Temple and Schur bounds for Cr₄ as a three-armed star

All 4 sites are Cr³⁺ (s = 3/2). H = Σ J Sᵢ·Sⱼ over 3 bonds (model values, cm⁻¹):
J = 7 on 1–4
J = 6 on 1–3
J = 5 on 1–2
Bound E(S), the lowest energy of total spin S, and find the ground state's spin.

Bounds are rounded outwards (lower ones down, upper ones up), and the terms of Schur's sum are rounded up. Errors and differences come from the printed numbers.

With S(…) summing spins, H is H₀ = 6 S₁·S(2,3,4) plus V = −S₁·S₂ + S₁·S₄. If S(2,4) and S(2,3,4) have spins a and b, H₀ has Kambe's levels ε = −3 b(b+1) + 3 S(S+1) − 11.25. Piece by piece,
  −S₁·S₂ ≥ −(3/2)×(3/2) = −2.25
  S₁·S₄ ≥ −(3/2)×(3/2 + 1) = −3.75
So V ≥ −2.25 − 3.75 = −6.

By Weyl, a sector's nth level is at least its nth ε − 6; ρ is this bound for n = 2. Its first Kambe state has ⟨H⟩ = η ≥ E, where each bond of V adds J × projection factors × the dot product of the groups it joins. V's squared elements w to other states follow from 6j symbols, and only nonzero ones are listed. Temple gives E ≥ η − Σw/(ρ − η) if η < ρ. The Schur complement gives E ≥ L if L < ρ and Σ w/(ε − 6 − L) ≤ η − L.

S = 3, 10 multiplets: (a, b) = (3, 9/2) at ε = −49.5, (2, 7/2) at −22.5, (3, 7/2) at −22.5, (1, 5/2) at −1.5, …
  η = −49.5 − 1×(1/3)×(−33/4) + 1×(1/3)×(−33/4) = −49.5, and ρ = −28.5.
  To (2, 7/2) at −22.5: w = (−1 − 1)²×15/16 = 3.75
  Temple: E ≥ −49.5 − 3.75/21 ≥ −49.679.
  Schur: L = −49.678 works, as 3.75/21.178 ≤ 0.17708 ≤ 0.178.

S = 2, 11 multiplets: (a, b) = (2, 7/2) at ε = −40.5, (3, 7/2) at −40.5, (1, 5/2) at −19.5, (2, 5/2) at −19.5, …
  η = −40.5 − 1×(2/7)×(−27/4) + 1×(2/7)×(−27/4) = −40.5. The lowest ε is degenerate, so Weyl's E ≥ −46.5 stands.

Diagonalization certifies −49.639356 ≤ E(3) ≤ −49.639355. Errors from that upper end, relative to η − E ≈ −49.5 + 49.639355 = 0.139355, with Schur and Ritz keeping the lowest Kambe states exactly:
  Weyl: ≥ −55.5 (4206%)
  Temple: ≥ −49.679 (28%)
  1 state: ≥ −49.678 (28%), ≤ −49.5 (100%)
  3 states: ≥ −49.63951 (0.11%), ≤ −49.6382 (0.83%)
  6 states: ≥ −49.639356 (<0.01%), ≤ −49.639350 (<0.01%)
With the true second level, about −23.416, in place of ρ, Temple's formula would give −49.5 − 3.75/26.084 ≈ −49.6438, an error of 3.2%.

For other spins Weyl gives E(1) ≥ −37.5 from (1, 5/2), E(4) ≥ −31.5 from (3, 9/2), E(0) ≥ −28.5 from (0, 3/2), and no less for the rest. So S = 3 is lowest, by between −46.5 + 49.639355 = 3.139355 and −40.5 + 49.639356 = 9.139356 cm⁻¹.